Anticommutation bounds for the Kitaev model on a 10-site fragment of the simple cubic lattice

With Pauli matrices X, Y, Z on 10 sites, H is the sum of
2XᵢXⱼ on i–j = 1–4, 2–5, 6–7, 9–10
YᵢYⱼ on i–j = 1–2, 4–5, 7–10, 8–9
ZᵢZⱼ on i–j = 2–3, 4–7, 6–9
Bound its lowest eigenvalue E₀.

Bounds are rounded outwards (lower ones down, upper ones up). Percentages come from the printed bounds.

The 11 terms alone give E₀ ≥ −4×2 − 7×1 = −15. If strings P anticommute in pairs, (Σ cP)² = Σ c². Split H into such groups, and add up their minima:
  2X₁X₄ + Y₄Y₅ ≥ −√5
  2X₂X₅ + Y₁Y₂ + Z₂Z₃ ≥ −√6
  2X₆X₇ + Y₇Y₁₀ + Z₄Z₇ ≥ −√6
  2X₉X₁₀ + Y₈Y₉ + Z₆Z₉ ≥ −√6
So E₀ ≥ −√5 − 3×√6 ≥ −9.585.

Halving some terms between two groups does better:
  2X₁X₄ + Y₄Y₅ + 0.5Z₄Z₇ ≥ −√5.25
  2X₂X₅ + Y₁Y₂ + Z₂Z₃ ≥ −√6
  2X₆X₇ + Y₇Y₁₀ + 0.5Z₄Z₇ ≥ −√5.25
  2X₉X₁₀ + Y₈Y₉ + Z₆Z₉ ≥ −√6
So E₀ ≥ −2×√5.25 − 2×√6 ≥ −9.48156.

From above, take a stabilizer state with X₁X₄ = X₂X₅ = X₆X₇ = X₉X₁₀ = −1. The other 7 terms average 0, as each anticommutes with one of these (Y₁Y₂ with X₁X₄, Y₄Y₅ with X₁X₄, Y₇Y₁₀ with X₆X₇, Y₈Y₉ with X₉X₁₀, Z₂Z₃ with X₂X₅, Z₄Z₇ with X₁X₄, Z₆Z₉ with X₆X₇). So E₀ ≤ −4×2 = −8.

Diagonalization certifies −9.48156 ≤ E₀ ≤ −9.48155. Relative to that upper bound, the groups are <0.001% off and the stabilizer state 16%. A moment bound minimizes ⟨H⟩ requiring only ⟨O†O⟩ ≥ 0, for O in the span of 1 and:
  the 30 single Paulis (11 moments after symmetry): no gain over −15
  the 11 terms, knowing only which anticommute (Lovász): E₀ ≥ −9.48156, <0.001% off
  the terms, with their true products (50 moments): E₀ ≥ −9.48156, <0.001% off
  + all strings on a site or bond (72 moments): E₀ ≥ −9.48156, <0.001% off
  + products of touching terms (136 moments): E₀ ≥ −9.48156, <0.001% off
  + products of any two terms (289 moments, 0.1 s): E₀ ≥ −9.48156, <0.001% off

Uncertified means of each type of term:
term | Lovász | last relaxation | a ground state
XX | −0.845 | −0.845 | −0.845
YY | −0.422 | −0.422 | −0.422
ZZ | −0.345 | −0.345 | −0.345